Band bottom of a hexagonal array of quantum dots with plane group p6mm

A particle in the infinite continuum has H = −∇²/(4π²) + V. The cell is spanned by two unit vectors 120° apart. With centres in fractional coordinates, V = −0.3 in a disc of radius 0.35 centred at (0, 0); and V = 0 elsewhere. Bound its least energy E₀.

Bounds are rounded outwards (lower ones down, upper ones up), and each term in a sum's upper bound is rounded up. Percentage widths come from the printed numbers.

The discs fill f = π×0.35²/(√3/2) ≈ 0.44438 of the cell. So ⟨V⟩ ≈ −0.133314, its variance is σ² ≈ 0.02222, and −0.3 ≤ E₀ ≤ −0.1333. Wave vectors are listed in the reciprocal basis, so exp(2πi G·r) is periodic for integers G = (h, j), and |G|² = (4/3)[h² + hj + j²]. The ground state is periodic, and every wave but the constant has kinetic energy t = |G|² ≥ 4/3. Temple's bound is ⟨V⟩ − σ²/(4/3 − 0.3 − ⟨V⟩) ≥ −0.1524. Capping all those t at 4/3 lowers H to 4/3 + V minus 4/3 times the projector on the constant. So E is a lower bound if 4/3 + V − E is positive, with harmonic mean at least 4/3. At E = −0.1502 that mean is 1/(0.44438/(4/3 − 0.1498) + 0.55562/(4/3 + 0.1502)) ≈ 1.33334.

The Fourier coefficients are V(G) = V f F S, where F = 2J₁(x)/x at x = 2π|G| × radius, and S is the mean of exp(−2πi G·r) over the centres. Let w sum |V(G)|² over a set of equivalent G, so that by Parseval the w total σ². Off the constant, H ≥ t − 0.3, so by the Schur complement any E below 31/30 with Σ w/(t − 0.3 − E) ≤ ⟨V⟩ − E is a lower bound. Try E = −0.1475, with F and w calculated from unrounded values:

G | count | t | x | F | S | w | w/(t − 0.1525) ≤
(1, 0) | 6 | 4/3 | 2.54 | 0.384 | 1 | 0.01570 | 0.01330
(1, 1) | 6 | 4 | 4.40 | −0.092 | 1 | 0.000902 | 0.00024
(2, 0) | 6 | 16/3 | 5.08 | −0.132 | 1 | 0.001860 | 0.00036
(2, 1) | 12 | 28/3 | 6.72 | −0.027 | 1 | 0.000152 | 0.00002
(3, 0) | 6 | 12 | 7.62 | 0.043 | 1 | 0.000196 | 0.00002
(2, 2) | 6 | 16 | 8.80 | 0.060 | 1 | 0.000385 | 0.00003
(3, 1) | 12 | 52/3 | 9.16 | 0.049 | 1 | 0.000512 | 0.00003
(4, 0) | 6 | 64/3 | 10.16 | 0.0008 | 1 | 6.77×10⁻⁸ | 0.00001

The remaining 0.00251, or 11% of σ², has t ≥ 76/3 and adds at most 0.00010. The total, 0.01411, is under ⟨V⟩ − E ≥ 0.01418, so E₀ ≥ −0.1475, which beats −0.1502.

In real space, cut out a disc of radius 0.5 around each dot, with a free (Neumann) wall, which can only lower the energy. These don't overlap, and H ≥ 0 between them. At E = −0.1581 the radial solution J₀(qr) has q ≈ 2.367, no node, and u′/u ≈ −1.075 at r = 0.35. The outer solution, with decay rate 2.498 and no slope at the wall, has the lower value −1.077 there. Joined, they make a positive u with Hu ≥ Eu, so E₀ ≥ −0.1581, which is no better than −0.1475.

Now keep all waves below t = Λ, and write [g] for a function's matrix in them. Schur's bound subtracts ([V²] − [V]²)/(Λ − 0.3 − E) from [V]. Capping the kinetic energy at Λ replaces [V] by [1/(Λ + V − E)]⁻¹ − Λ + E, since a positive g is at least [1/g]⁻¹. Either way, E is a lower bound if t plus that matrix has no eigenvalue below E.

waves | Λ | Ritz (upper) | Schur | capped | width/(⟨V⟩ − E₀) | time
1 | 4/3 | −0.133 | −0.153 | −0.151 | 141% | 2 ms
7 | 4 | −0.1455 | −0.1471 | −0.1471 | 13% | 3 ms
19 | 28/3 | −0.14598 | −0.14640 | −0.14639 | 3.2% | 3 ms
73 | 28 | −0.146085 | −0.146166 | −0.146165 | 0.63% | 9 ms
199 | 76 | −0.146109 | −0.146127 | −0.146127 | 0.14% | 45 ms
595 | 676/3 | −0.1461137 | −0.1461172 | −0.1461172 | 0.027% | 0.6 s

So −0.1461172 ≤ E₀ ≤ −0.1461137. The table's percentages take ⟨V⟩ − E₀ as 0.0127997. From 73 waves on, the width falls about as Λ^−1.5. The Ritz state has kinetic energy 0.013, and 53% of its weight in the discs, which fill 44%.

Second-order perturbation theory has Σw/t ≈ 0.01178 + 0.00023 + 0.00035 + 0.00002 + 0.00002 + 0.00002 + 0.00003 + 3×10⁻⁹, plus at most 0.00010. Its energy, in [−0.1459, −0.1457], is provably too high.

At other strengths:

V scaled by | ⟨V⟩ | capped, one wave | E₀ from 199 waves
−1 | 0.1333 | 0.1172 | [0.12132, 0.12135]
0.25 | −0.0333 | −0.0344 | [−0.03412, −0.03411]
1 | −0.1333 | −0.1502 | [−0.146127, −0.146109]
4 | −0.5333 | −0.7792 | [−0.73347, −0.73325]